Bottom of the lowest band, from local energies, in a rectangular lattice with plane group p2gg

A particle in the infinite continuum has H = −∇² + V, where

V = 1.5 C₁ − C₂
C₁ = cos x cos y
C₂ = sin 2x sin y

The coordinates are the phases bᵢ·r of the cell's reciprocal basis, so ∇² = ∂x² + 0.75∂y², with energies in units of ħ²b₁²/2m. Reciprocal vectors G = (h, j) have integer entries, and |G|² = h² + 0.75j². Bound the least energy E₀, which is measured from V's mean.

Bounds are rounded outwards (lower ones down, upper ones up). Percentages come from the printed numbers.

Term by term V ≥ −(1.5×1 + 1×1) = −2.5, and subdividing the cell proves V ≥ v = −1.57. To improve on E₀ ≥ −1.57, write H = (∇ + ∇S)†·(∇ + ∇S) + ε, with S real and periodic. Here ε = V + ∇²S − |∇S|² is the local energy of exp(−S). The first term is nonnegative and annihilates exp(−S), so min ε ≤ E₀ ≤ max ε (Barta).

Build S from C₁ and C₂. Each symmetrized wave C below has −∇²C = tC, so its coefficient in ∇Cᵢ·∇Cⱼ is that in CᵢCⱼ times (tᵢ + tⱼ − t)/2.

wave | t | size at most
C₁ | 1.75 | 1
C₂ | 4.75 | 1
C₃ = cos 2y | 3 | 1
C₄ = cos 2x | 4 | 1
C₅ = sin x sin 2y | 4 | 1
C₆ = cos 2x cos 2y | 7 | 1
C₇ = sin 3x sin 2y | 12 | 1
C₈ = cos 4x | 16 | 1
C₉ = cos 4x cos 2y | 19 | 1

C₁² = 1/4 + (1/4) C₃ + (1/4) C₄ + (1/4) C₆, so |∇C₁|² = 7/16 + (1/16) C₃ − (1/16) C₄ − (7/16) C₆
C₁C₂ = (1/4) C₅ + (1/4) C₇, so ∇C₁·∇C₂ = (5/16) C₅ − (11/16) C₇
C₂² = 1/4 − (1/4) C₃ − (1/4) C₈ + (1/4) C₉, so |∇C₂|² = 19/16 − (13/16) C₃ + (13/16) C₈ − (19/16) C₉

For S = s₁C₁ + s₂C₂, ε has mean −0.4375 s₁² − 1.1875 s₂², and its terms include C₁ times 1.5 − 1.75 s₁ and C₂ times −1 − 4.75 s₂.

The coefficients 6/7 and −4/19 would make ∇²S cancel V. Tuned for a term-by-term estimate, S = 0.75 C₁ − 0.21 C₂ gives
ε = −0.2984625 + 0.1875 C₁ − 0.0025 C₂ + 0.000675 C₃ + 0.03515625 C₄ + 0.0984375 C₅ + 0.24609375 C₆ − 0.2165625 C₇ − 0.03583125 C₈ + 0.05236875 C₉.
The waves add up to at most 0.8752 in size, so E₀ ≥ −1.174.

Tuned for the true minimum, S = 0.57 C₁ − 0.18 C₂ gives
ε = −0.18061875 + 0.5025 C₁ − 0.145 C₂ + 0.00601875 C₃ + 0.02030625 C₄ + 0.064125 C₅ + 0.14214375 C₆ − 0.141075 C₇ − 0.026325 C₈ + 0.038475 C₉.
Subdivision proves −0.561 ≤ ε ≤ 0.51 everywhere.

Since min ε is concave in S, it can be maximized numerically, and then proved by subdivision. The listed waves join S in order of their terms' sizes in the last ε above. The shortfall is measured from the upper end of −0.343319 ≤ E₀ ≤ −0.343318, which Ritz's method and a Schur complement give in 448 fully symmetric functions (the ground state is positive, so it has that symmetry).

waves in S | rounded coefficients of C₁, C₂ | E₀ ≥ | relative shortfall | time
C₁ and C₂ | 0.57, −0.18 | −0.561 | 63% | 17 ms
+ C₆, C₇ | 0.70, −0.21 | −0.449 | 31% | 46 ms
+ C₅, C₈, C₉ | 0.75, −0.19 | −0.400 | 17% | 62 ms
+ C₃, C₄ | 0.76, −0.19 | −0.387 | 13% | 63 ms
+ 9 more from the previous row's ε | 0.80, −0.20 | −0.3531 | 2.8% | 0.2 s
+ 18 more from the previous row's ε | 0.81, −0.20 | −0.34387 | 0.16% | 0.8 s

The dual of the first row minimizes the energy over densities subject only to the uncertainty relation ⟨−∇²⟩ ≥ (49/64) ⟨C₁⟩²/⟨7/16 + (1/16) C₃ − (1/16) C₄ − (7/16) C₆⟩ and those for other mixtures of C₁ and C₂. These means are uncertified:

mean of | relaxed density | ground state
C₁ | −0.47 | −0.36
C₂ | 0.15 | 0.09
−∇² | 0.30 | 0.29

Second-order perturbation theory gives −1.5²×(1/4)/1.75 − 1²×(1/4)/4.75 ≈ −0.3741, which is provably too low, by about 9.0% of |E₀|.